Cutting a C₂₄H₁₈ hydrocarbon with four hexagons into fragments: lower bounds in the Hubbard model

The molecule is C₂₄H₁₈, with the SMILES C=CC(=Cc1ccccc1)c1cccc2ccc3ccccc3c12. Its 24 carbons, numbered in that order, have one π orbital each, and the 27 bonds are 1–2–…–10, 11–12–…–24, 3–11, 5–10, 11–24, 15–24 and 18–23. The Hamiltonian is H = −Σ tᵢⱼhᵢⱼ + U Σ nᵢ↑nᵢ↓, where hᵢⱼ = Σσ (c†ᵢσ cⱼσ + h.c.) hops along a bond. The hopping tᵢⱼ is 1.1 on 1–2 and 3–4, 0.9 on 2–3, 3–11 and 4–5, and 1 on the other bonds, with U = 4.

We bound E₀, the lowest energy of this finite lattice model with 24 π electrons, using interacting pieces of at most six atoms.

Bounds are rounded outwards (lower ones down, upper ones up), unless marked “about”. Gaps and percentages come from the printed numbers.

From above, the best determinant found, which breaks spin symmetry with |n↑ − n↓| up to 0.84, gives −12.440 and a matrix-product state of bond dimension 300 gives E₀ ≤ −15.433, with a hopping energy of −26.4. For a lower bound, put xᵢ = nᵢ − 1 and qᵢ = xᵢ²/2. Since Σxᵢ = 0, the on-site terms equal 4Σqᵢ. If H is cut into pieces, E₀ is at least the sum of their lowest eigenvalues, each taken over all electron numbers N and spins S (Anderson's bound).

Start with the bonds. Each term is shared equally among those of the 27 pieces that contain it. Like pieces share a row.

piece | how many | N, S | energy ≥
−1.1h₁₂ + 4q₁ + 2q₂ | 1 | 2, 0 | −1.16271
−0.9h₂₃ + 2q₂ + (4/3)q₃ | 2 | 2, 0 | −1.15022
−1.1h₃₄ + (4/3)q₃ + 2q₄ | 1 | 2, 0 | −1.51921
−0.9h₃,₁₁ + (4/3)(q₃ + q₁₁) | 1 | 2, 0 | −1.25283
−h₅₆ + (4/3)q₅ + 2q₆ | 8 | 2, 0 | −1.33334
−h₆₇ + 2(q₆ + q₇) | 10 | 2, 0 | −1.23607
−h₁₁,₂₄ + (4/3)(q₁₁ + q₂₄) | 4 | 2, 0 | −1.44152

So E₀ ≥ −1.16271 − 2×1.15022 − 1.51921 − 1.25283 − 8×1.33334 − 10×1.23607 − 4×1.44152 = −35.02869. The pieces' ground states disagree: ⟨q₂⟩ is 0.109 in {1, 2} but 0.145 in {2, 3} (the symmetry-averaged trial state has 0.100). Moving a little of a term to the piece where it contributes the higher energy raises the sum.

The next table tunes the shares, then adds a free-electron piece that spans the whole graph (its minimum is −Σ|one-electron levels|), and then lets overlapping pieces trade terms Sᵢ·Sⱼ, xᵢxⱼ and longer hops that cancel in the sum. A piece that lies inside a larger one is dropped. A linking piece is a bond that those rings miss, with its neighbours if that makes at most six.

pieces | how many | atoms in each | equal | tuned | free piece | trades | gap/hopping energy | seconds
bonds | 27 | 2 | −35.03 | −34.92 | −26.80 | −26.80 | 43% | 3.2
stars (an atom and its neighbours) | 23 | 3–4 | −21.21 | −18.56 | −18.56 | −18.40 | 11% | 5.8
connected triples | 37 | 3 | −23.21 | −20.90 | −20.47 | −20.44 | 19% | 12
hexagons with linking pieces | 8 | 5–6 | −19.32 | −18.04 | −17.90 | −17.70 | 8.6% | 19
connected sets of four | 59 | 4 | −23.00 | −18.05 | −18.05 | −17.43 | 7.6% | 84
bonds with all their neighbours | 26 | 4–6 | −20.85 | −17.64 | −17.64 | −17.00 | 5.9% | 80

For the bonds with all their neighbours, the three steps remove 59%, 0% and 12% of the equal shares' gap. The connected sets of four end above the hexagons with linking pieces, although the latter have up to six atoms. Without the free piece, the tuned bonds do worse than simply dropping U, which gives about −32.89.

Here is a whole certificate on the hexagons with linking pieces, with the shares from the column “free piece” rounded. One piece is left with no terms. A piece's slack is its mean in the trial state less its bound.

piece | copies | N, S | energy ≥ | slack
−1.1h₁₂ − 0.7h₂₃ − 0.3h₃₄ − 0.2h₃,₁₁ + 4(q₁ + q₂) + 1.7q₃ + 0.3q₄ | 1 | 5, 1/2 | −1.546 | 0.057
−0.2h₂₃ − 0.4h₃₄ − 0.7(h₃,₁₁ + h₁₁,₂₄) − 0.5h₁₁,₁₂ + 2.2q₃ + 0.4q₄ + 4.1q₁₁ + 1.3q₂₄ | 1 | 6, 0 | −1.514 | 0.303
−0.4h₃₄ − 0.9h₄₅ − 0.6(h₅₆ + h₅,₁₀) + 0.1q₃ + 3.3q₄ + 4.2q₅ + 0.5(q₆ + q₁₀) | 1 | 5, 1/2 | −1.524 | 0.260
−0.4(h₅₆ + h₅,₁₀) − (h₆₇ + h₇₈ + h₈₉ + h₉,₁₀) − 0.2q₅ + 3.5(q₆ + q₁₀) + 4(q₇ + q₈ + q₉) | 1 | 6, 0 | −3.027 | 0.078
−0.4h₁₁,₁₂ − (h₁₂,₁₃ + h₁₃,₁₄) − 0.9h₁₄,₁₅ − 0.2h₁₅,₂₄ − 0.1q₁₁ + 4(q₁₂ + q₁₃ + q₁₄) + 1.8q₁₅ | 1 | 6, 0 | −2.237 | 0.237
−0.9(h₁₅,₁₆ + h₁₇,₁₈) − 0.5h₁₅,₂₄ − h₁₆,₁₇ − 0.4h₁₈,₂₃ − 0.6h₂₃,₂₄ + 2.2q₁₅ + 4(q₁₆ + q₁₇) + 2.1q₁₈ + 1.8q₂₃ + 2.7q₂₄ | 1 | 6, 0 | −2.771 | 0.825
−0.9h₁₈,₁₉ − 0.4h₁₈,₂₃ − (h₁₉,₂₀ + h₂₀,₂₁ + h₂₁,₂₂) − 0.8h₂₂,₂₃ + 1.9q₁₈ + 4(q₁₉ + q₂₀ + q₂₁ + q₂₂) + 2.2q₂₃ | 1 | 6, 0 | −3.203 | 0.333
−0.1(h₁₁,₁₂ + h₁₄,₁₅ + h₁₅,₁₆ + h₁₇,₁₈ + h₁₈,₁₉) − 0.3(h₁₁,₂₄ + h₁₅,₂₄) − 0.2(h₁₈,₂₃ + h₂₂,₂₃) − 0.4h₂₃,₂₄ | 1 | free | −2.158 | 0.454

So E₀ ≥ −1.546 − 1.514 − 1.524 − 3.027 − 2.237 − 2.771 − 3.203 − 2.158 = −17.980. The slacks add up to 2.547, which is this certificate's gap, and 32% of that lies in the piece on {15, 16, 17, 18, 23, 24}. The best entry in the table of all the cuts gives −17.00 ≤ E₀ ≤ −15.433.